Heisenberg network of six spins with a staggered mode

With Pauli matrices X, Y, Z, and no cut-off on the quanta, whose energy is the unit,
H = h + a†a + gV(a + a†), g = 0.3,
h = 0.5(X₁X₂ + Y₁Y₂ + Z₁Z₂ + X₁X₄ + Y₁Y₄ + Z₁Z₄ + X₂X₃ + Y₂Y₃ + Z₂Z₃ + X₂X₄ + Y₂Y₄ + Z₂Z₄ + X₂X₅ + Y₂Y₅ + Z₂Z₅ + X₂X₆ + Y₂Y₆ + Z₂Z₆ + X₃X₄ + Y₃Y₄ + Z₃Z₄ + X₄X₅ + Y₄Y₅ + Z₄Z₅ + X₄X₆ + Y₄Y₆ + Z₄Z₆),
V = Z₁ − Z₂ + Z₃ − Z₄ + Z₅ + Z₆.
Enclose the lowest energy E.

Bounds, which may include a small safety margin, are rounded outwards (lower ones down, upper ones up). Gaps come from the printed numbers.

h has the lowest level −5.500. With |A|² = A†A, dropping |a + gV|² leaves h − 0.09V² ≥ −7.951, where
V² = 6 − 2(Z₁Z₂ − Z₁Z₃ + Z₁Z₄ − Z₁Z₅ − Z₁Z₆ + Z₂Z₃ − Z₂Z₄ + Z₂Z₅ + Z₂Z₆ + Z₃Z₄ − Z₃Z₅ − Z₃Z₆ + Z₄Z₅ + Z₄Z₆ − Z₅Z₆).
The bound ignores the commutators
C = [h, V] = 2i(X₁Y₂ − Y₁X₂ + X₁Y₄ − Y₁X₄ − X₂Y₃ + Y₂X₃ − X₂Y₅ + Y₂X₅ − X₂Y₆ + Y₂X₆ + X₃Y₄ − Y₃X₄ − X₄Y₅ + Y₄X₅ − X₄Y₆ + Y₄X₆),
D = [V, C] = −8(X₁X₂ + Y₁Y₂ + X₁X₄ + Y₁Y₄ + X₂X₃ + Y₂Y₃ + X₂X₅ + Y₂Y₅ + X₂X₆ + Y₂Y₆ + X₃X₄ + Y₃Y₄ + X₄X₅ + Y₄Y₅ + X₄X₆ + Y₄Y₆),
C†C = 64 − 8(Z₁Z₂ + Z₁Z₄ + Z₂Z₃ + Z₂Z₅ + Z₂Z₆ + Z₃Z₄ + Z₄Z₅ + Z₄Z₆) + 16(X₁X₃ + Y₁Y₃ + X₁X₅ + Y₁Y₅ + X₁X₆ + Y₁Y₆ + X₃X₅ + Y₃Y₅ + X₃X₆ + Y₃Y₆ + X₅X₆ + Y₅Y₆) + 32(X₂X₄ + Y₂Y₄) − 8(X₁X₂Y₃Y₄ + X₁Y₂Y₃X₄ + Y₁X₂X₃Y₄ + Y₁Y₂X₃X₄ + X₁X₂Y₄Y₅ + X₁Y₂X₄Y₅ + Y₁X₂Y₄X₅ + Y₁Y₂X₄X₅ + X₁X₂Y₄Y₆ + X₁Y₂X₄Y₆ + Y₁X₂Y₄X₆ + Y₁Y₂X₄X₆ + X₂X₃Y₄Y₅ + X₂Y₃Y₄X₅ + Y₂X₃X₄Y₅ + Y₂Y₃X₄X₅ + X₂X₃Y₄Y₆ + X₂Y₃Y₄X₆ + Y₂X₃X₄Y₆ + Y₂Y₃X₄X₆ + X₂Y₄X₅Y₆ + X₂Y₄Y₅X₆ + Y₂X₄X₅Y₆ + Y₂X₄Y₅X₆) + 16(X₁Y₂X₃Y₄ + Y₁X₂Y₃X₄ + X₁Y₂Y₄X₅ + Y₁X₂X₄Y₅ + X₁Y₂Y₄X₆ + Y₁X₂X₄Y₆ + X₂Y₃X₄Y₅ + Y₂X₃Y₄X₅ + X₂Y₃X₄Y₆ + Y₂X₃Y₄X₆ + X₂X₄Y₅Y₆ + Y₂Y₄X₅X₆).

Eigenstates have ⟨[H, Va]⟩ = ⟨(C − V)a − gV²⟩ = 0. Adding cg times this and its adjoint turns the square into |a + g(1 − c)V − gcC|², and leaves h − g²[(1 + c²)V² − c(1 − c)D + c²C†C]. Its lowest level, a lower bound on E for any c, is at least −7.863 at c = 0.03, −7.822 at 0.05, −7.787 at 0.1, −7.850 at 0.15 and −8.019 at 0.2 (near the best of eleven values tried, 20 ms in all). For c = 0.1 the operator is
h − 0.0909V² + 0.0081D − 0.0009C†C.

The adiabatic bound works with the coordinate q = (a + a†)/2 instead. The zero-point energy of an oscillator of frequency κ gives a†a ≥ (1 − κ²)q² − (1 − κ)/2, and what is left can be minimized at each q. The lowest level of h + 0.6qV is concave in q, so it lies above its chords, and its slope is at most 3.6 in size. At q = 0, ±0.4, …, ±2.4 it is at least −5.501, −6.549, −7.724, −8.974, −10.272, −11.602, −12.954. With κ = 0.1 the worst piece is −4.952 − 3.325q + 0.99q² − 0.45, at q ≈ 1.679, so E ≥ −8.194. A finer and wider grid gives −8.192 at κ = 0.1, and a coherent state at q = 1.6 gives E ≤ −7.711.

Ritz gives −6.426 with 1 quantum, −6.960 with 2, −7.489 with 4, −7.7268 with 8 and −7.7366898 with 16. From below, E ≥ x if every 64×64 pivot Fₙ = h + n − x − (n + 1)g²VFₙ₊₁⁻¹V is positive, where a completed square shows Fₙ ≥ n/2 for large n. With that and Ritz at 30 quanta, E is in [−7.7366901, −7.7366900] (0.1 s). Relative to the shift from h's level (≈ 2.24) the gaps are 9.6% (square), 2.2% (commutator) and 20% (adiabatic).

uncertified means | h | V² | D | C†C
lowest level at c = 0 | −5.22 | 30.30 | 38.99 | 111.45
at c = 0.1 | −5.07 | 31.71 | 33.72 | 117.56
Ritz state, with ⟨a†a⟩ ≈ 2.7 | −5.01 | 31.98 | 32.18 | 122.95

As g varies, with the lower bounds on the left:
g | square | commutator (c) | adiabatic (κ) | E | coherent state
0.075 | −5.633 | −5.610 (0.15) | −5.841 (0.7) | [−5.602, −5.601] | −5.593
0.15 | −6.049 | −5.971 (0.15) | −6.312 (0.35) | [−5.942, −5.941] | −5.918
0.225 | −6.802 | −6.668 (0.1) | −7.048 (0.15) | [−6.621, −6.620] | −6.591
0.3 | −7.951 | −7.787 (0.1) | −8.192 (0.1) | [−7.737, −7.736] | −7.711
0.45 | −11.575 | −11.427 (0.05) | −11.868 (0.05) | [−11.387, −11.386] | −11.375
0.6 | −16.984 | −16.873 (0.03) | −17.337 (0) | [−16.842, −16.841] | −16.833